Casimir bounds for a Heisenberg magnet on a graph of twelve sites and 14 bonds

Site i has spin sᵢ and spin vector Sᵢ (ħ = 1). Enclose the lowest eigenvalue E₀ of
  (a) H = S₁·S₂ + 2S₁·S₃ + S₂·S₄ + S₃·S₄ + 2S₃·S₅ + S₄·S₆ + S₅·S₆ + S₆·S₇ + S₆·S₈ + 2S₇·S₉ + S₈·S₉ + S₈·S₁₀ + 2S₉·S₁₁ + S₁₀·S₁₂, with spin 2 on sites 1, 2, 7, 9 and 12; 3/2 on sites 3, 4, 8, 10 and 11; 1 on sites 5 and 6
  (b) H = 2S₁·S₂ + S₁·S₃ + S₂·S₄ + 2S₃·S₄ + 2S₃·S₅ + 2S₄·S₆ + S₅·S₆ + S₆·S₇ + S₆·S₈ + 2S₇·S₉ + S₈·S₉ + S₈·S₁₀ + S₉·S₁₁ + S₁₀·S₁₂, with all spins 1/2
  (c) H = S₁·S₂ + 3S₁·S₃ + S₂·S₄ + 2S₃·S₄ + 3S₃·S₅ + 3S₄·S₆ + S₅·S₆ + S₆·S₇ + 3S₆·S₈ + 2S₇·S₉ + S₈·S₉ + 3S₈·S₁₀ + 3S₉·S₁₁ + S₁₀·S₁₂, with spin 2 on sites 1, 2, 4 and 8; 1 on sites 3, 5, 6 and 12; 3/2 on sites 7, 9, 10 and 11

Bounds are rounded outwards (lower ones down, upper ones up). Percentages come from the rounded numbers as printed.

(a) Giving each term its own lowest eigenvalue, E₀ ≥ −72. Larger blocks can do better, and the addition of angular momenta solves some of them.

If the spins of two groups of sites add up to p ≥ q, the scalar product of their spin vectors is at least −q(p + 1). Allowing stars (a site with some of its neighbours), write H as the sum of the left sides in
  S₂·(S₁ + S₄) ≥ −2·(9/2) = −9
  S₃·(S₁ + S₅) ≥ −(3/2)·4 = −6
  S₃·(S₁ + S₄ + S₅) ≥ −(3/2)·(11/2) = −33/4
  S₆·(S₄ + S₅ + S₇ + S₈) ≥ −1·7 = −7
  S₉·(S₇ + S₁₁) ≥ −9
  S₉·(S₇ + S₈ + S₁₁) ≥ −2·6 = −12
  S₁₀·(S₈ + S₁₂) ≥ −(3/2)·(9/2) = −27/4
The shared terms add up: 1 + 1 = 2 for S₁·S₃, S₃·S₅, S₇·S₉, S₉·S₁₁. So E₀ ≥ −58. Allowing bipartite blocks (two groups with every bond between them) gains nothing.

For an upper bound, take the state with
  S₂ + S₃ (spin 7/2) and S₁ + S₄ + S₅ (spin 9/2) coupled to spin 1 up, with scalar product −77/4 and ⟨S₁ᶻ⟩ = 11/9, ⟨S₂ᶻ⟩ = −1, ⟨S₃ᶻ⟩ = −3/4, ⟨S₄ᶻ⟩ = 11/12, ⟨S₅ᶻ⟩ = 11/18
  S₇ + S₁₁ (spin 7/2) and S₉ coupled to spin 3/2 up, with scalar product −9 and ⟨S₇ᶻ⟩ = 54/35, ⟨S₉ᶻ⟩ = −6/5, ⟨S₁₁ᶻ⟩ = 81/70
  S₈ + S₁₂ (spin 7/2) and S₁₀ coupled to spin 2 up, with scalar product −27/4 and ⟨S₈ᶻ⟩ = 9/7, ⟨S₁₀ᶻ⟩ = −1, ⟨S₁₂ᶻ⟩ = 12/7
  S₆ᶻ = −1
In a group of sites at its largest spin p, Sᵢ acts as sᵢ/p times the group's spin, and an inner bond gives sᵢsⱼ. The moments follow from a rule: if spins p and q are coupled to total spin S with Sᶻ = S, the first has the mean z component [S(S+1) + p(p+1) − q(q+1)]/(2S + 2). A bond between separate factors of the state gives ⟨Sᵢᶻ⟩⟨Sⱼᶻ⟩. This gives ⟨H⟩ = −44/9 + 2·(−11/3) − 11/3 − 11/4 + 2·(−11/6) + (11/12)·(−1) + (11/18)·(−1) + (−1)·(54/35) + (−1)·(9/7) + 2·(−36/7) + (9/7)·(−6/5) − 81/28 + 2·(−27/7) − 27/7 ≤ −52.9547.

Hence −58 ≤ E₀ ≤ −52.9547, a gap of 9.5% of the trial energy's depth below the spectrum's mean (at 0).

(b) Term by term, E₀ ≥ −57/4.

Allowing stars, write H as the sum of the left sides in
  2S₁·S₂ ≥ −2·(1/2)·(3/2) = −3/2
  S₃·S₅ ≥ −(1/2)·(3/2) = −3/4
  S₇·S₉ ≥ −3/4
  S₃·(S₁ + S₄ + S₅) ≥ −(1/2)·(5/2) = −5/4
  S₄·(S₂ + S₃ + S₆) ≥ −5/4
  S₆·(S₄ + S₅ + S₇ + S₈) ≥ −(1/2)·3 = −3/2
  S₉·(S₇ + S₈ + S₁₁) ≥ −5/4
  S₁₀·(S₈ + S₁₂) ≥ −(1/2)·2 = −1
Here 1 + 1 = 2 for S₃·S₅, S₇·S₉, S₃·S₄, S₄·S₆. So E₀ ≥ −37/4 = −9.25. Allowing bipartite blocks gains nothing.

For an upper bound, take the state with
  S₁₀ and S₈ + S₁₂ (spin 1) coupled to spin 1/2 up, with scalar product −1 and ⟨S₈ᶻ⟩ = ⟨S₁₂ᶻ⟩ = 1/3, ⟨S₁₀ᶻ⟩ = −1/6
  S₄ + S₅ (spin 1) and S₃ + S₆ (spin 1) coupled to spin 0, with scalar product −2
  S₇ + S₁₁ (spin 1) and S₉ coupled to spin 1/2 up, with scalar product −1 and ⟨S₇ᶻ⟩ = ⟨S₁₁ᶻ⟩ = 1/3, ⟨S₉ᶻ⟩ = −1/6
  the singlet S₁·S₂ = −3/4
This gives ⟨H⟩ = 2·(−3/4) + 2·(−1/2) + 2·(−1/2) + 2·(−1/2) − 1/2 + 2·(−1/2) + (1/3)·(−1/6) − 1/2 − 1/2 − 1/2 = −68/9 ≤ −7.5555.

Hence −9.25 ≤ E₀ ≤ −7.5555, a gap of 22% of the trial energy's depth below the spectrum's mean (at 0). Numerically (uncertified) E₀ ≈ −8.1630, so the lower bound has 64% of the slack.

(c) Term by term, E₀ ≥ −379/4.

Allowing stars, write H as the sum of the left sides in
  2S₈·S₁₀ ≥ −2·(3/2)·3 = −9
  S₉·S₁₁ ≥ −(3/2)·(5/2) = −15/4
  S₂·(S₁ + S₄) ≥ −2·5 = −10
  S₃·(S₁ + S₅) ≥ −1·4 = −4
  2S₃·(S₁ + S₄ + S₅) ≥ −2·1·6 = −12
  2S₆·(S₄ + S₈) ≥ −2·1·5 = −10
  S₆·(S₄ + S₅ + S₇ + S₈) ≥ −1·(15/2) = −15/2
  S₉·(S₇ + S₁₁) ≥ −(3/2)·4 = −6
  S₉·(S₇ + S₈ + S₁₁) ≥ −(3/2)·6 = −9
  S₁₀·(S₈ + S₁₂) ≥ −6
Here 2 + 1 = 3 for S₈·S₁₀, S₄·S₆, S₆·S₈; 1 + 1 + 1 = 3 for S₉·S₁₁; 1 + 2 = 3 for S₁·S₃, S₃·S₅; 1 + 1 = 2 for S₇·S₉. So E₀ ≥ −309/4 = −77.25. Allowing bipartite blocks gains nothing.

For an upper bound, take the state with
  S₂ + S₃ (spin 3) and S₁ + S₄ + S₅ (spin 5) coupled to spin 2 up, with scalar product −18 and ⟨S₁ᶻ⟩ = ⟨S₄ᶻ⟩ = 8/5, ⟨S₂ᶻ⟩ = −4/3, ⟨S₃ᶻ⟩ = −2/3, ⟨S₅ᶻ⟩ = 4/5
  S₇ + S₁₁ (spin 3) and S₉ coupled to spin 3/2 up, with scalar product −6 and ⟨S₇ᶻ⟩ = ⟨S₁₁ᶻ⟩ = 6/5, ⟨S₉ᶻ⟩ = −9/10
  S₈ + S₁₂ (spin 3) and S₁₀ coupled to spin 3/2 up, with scalar product −6 and ⟨S₈ᶻ⟩ = 8/5, ⟨S₁₀ᶻ⟩ = −9/10, ⟨S₁₂ᶻ⟩ = 4/5
  S₆ᶻ = −1
This gives ⟨H⟩ = −24/5 + 3·(−12/5) − 24/5 + 2·(−12/5) + 3·(−6/5) + 3·(8/5)·(−1) + (4/5)·(−1) + (−1)·(6/5) + 3·(−1)·(8/5) + 2·(−3) + (8/5)·(−9/10) + 3·(−4) + 3·(−3) − 2 = −67.24.

Hence −77.25 ≤ E₀ ≤ −67.24, a gap of 15% of the trial energy's depth below the spectrum's mean (at 0).